Three bosons in a box with a barrier, in one dimension

Three bosons (ħ = m = 1) move in the continuum between hard walls at x = ±8, in the potential v(x) = 2χ[−0.5, 0.5], where χ is 1 on its interval and 0 elsewhere. They have the Gaussian repulsion w(r) = 4 exp(−4r²). E is the lowest level, and E′ the second level.

Bounds, including those on one-particle levels and Onsager's cost, are rounded outwards (lower ones down, upper ones up). Gaps come from the printed numbers.

The lowest one-particle levels are:
orbital | free wavenumber | energy to first order in v | certified at least
1 | (1/16)π | 0.019 + 0.249 | 0.074
2 | (1/8)π | 0.077 + 0.003 | 0.079
3 | (3/16)π | 0.173 + 0.243 | 0.295
4 | (1/4)π | 0.308 + 0.012 | 0.317
5 | (5/16)π | 0.482 + 0.231 | 0.660
Dropping w gives E ≥ 3 × 0.074 = 0.222.

Onsager: w is positive definite, so the three particles with countercharges 0.1, 0 and 0.1 at −5, 0 and 5 have energy ≥ 0, self-terms included. In place of their repulsion, v gains 0.1w(|x + 5|) + 0.1w(|x − 5|), at a cost of ½(3 + 0.1² + 0² + 0.1²)w(0) + 0.01w(10) ≤ 6.041. The new levels give E ≥ 3 × 0.126 − 6.041 = −5.663, worse than dropping w.

A preliminary trial state gives E ≤ 0.45. Bazley's inequality w ≥ P[P(w + c)⁻¹P]⁻¹P − c holds for any projection P and shift c > 0. If P keeps the orbital products with energy under the cutoff 0.45 + 3c, all others stay at or above 0.45, and a finite matrix gives the bound. Projected singly, the pairs in the orbitals (1,1,1), even or odd under exchange, would trade means for harmonic means:
pair | number | ⟨w⟩ | 1/⟨1/(w + 0.1)⟩ − 0.1
(1,1) even | 3 | 0.321 | 0.020
First order is about 0.222 + 3 × 0.321 ≈ 1.185. The cutoff 0.75 keeps 16 states and gives 0.283. The best trial state's main configurations in the first eight orbitals have these uncertified weights.
orbitals | energy | in that matrix's lowest state | in the best trial state
(1,1,1) | 3 × 0.074 = 0.222 | 0.7757 | 0.5560
(1,2,2) | 0.074 + 2 × 0.079 = 0.232 | 0.2139 | 0.1775
(2,3,4) | 0.079 + 0.295 + 0.317 = 0.691 | 0.0045 | 0.0836
(1,3,3) | 0.074 + 2 × 0.295 = 0.664 | 0.0031 | 0.0469
(1,4,4) | 0.074 + 2 × 0.317 = 0.708 | 0.0027 | 0.0415
(2,2,5) | 2 × 0.079 + 0.660 = 0.818 | left out | 0.0362
(1,1,5) | 2 × 0.074 + 0.660 = 0.808 | left out | 0.0346
all others | – | 0.0001 | 0.0237

Rayleigh–Ritz gives upper bounds, and gaps are relative to w's effect, 0.214.
c | cutoff | states | lower | upper | gap | time
0.1 | 0.75 | 16 | 0.28 | 0.62 | 159% | 40 ms
0.3 | 1.35 | 43 | 0.34 | 0.48 | 65% | 50 ms
0.7 | 2.55 | 117 | 0.399 | 0.447 | 22% | 60 ms
1.5 | 4.95 | 344 | 0.424 | 0.439 | 7.0% | 0.14 s
3 | 9.45 | 930 | 0.4329 | 0.4358 | 1.4% | 0.82 s
At the fixed cutoff 4.95, c = 0.075 gives 0.350, c = 0.75 gives 0.414, c = 1.5 gives 0.424 and c = 1.65 gives only the omitted states' 4.95 − 3 × 1.65 = 0. Altogether 0.4329 ≤ E ≤ 0.4358.

The same method encloses the other states.
state | bound without w | main orbitals and weight | lower | upper | minus E
second level | 0.227 | (2,2,2), 53% | 0.4543 | 0.4574 | [0.0185, 0.0245]
third level | 0.232 | (1,2,4), 35% | 0.6707 | 0.6737 | [0.2349, 0.2408]

Other repulsions give:
w | E | E′ − E
0.4 exp(−4r²) | [0.2792, 0.2806] | [0.0115, 0.0144]
exp(−4r²) | [0.3337, 0.3384] | [0.0110, 0.0206]
2 exp(−4r²) | [0.3847, 0.3921] | [0.0112, 0.0264]
6 exp(−4r²) | [0.4493, 0.4559] | [0.0158, 0.0293]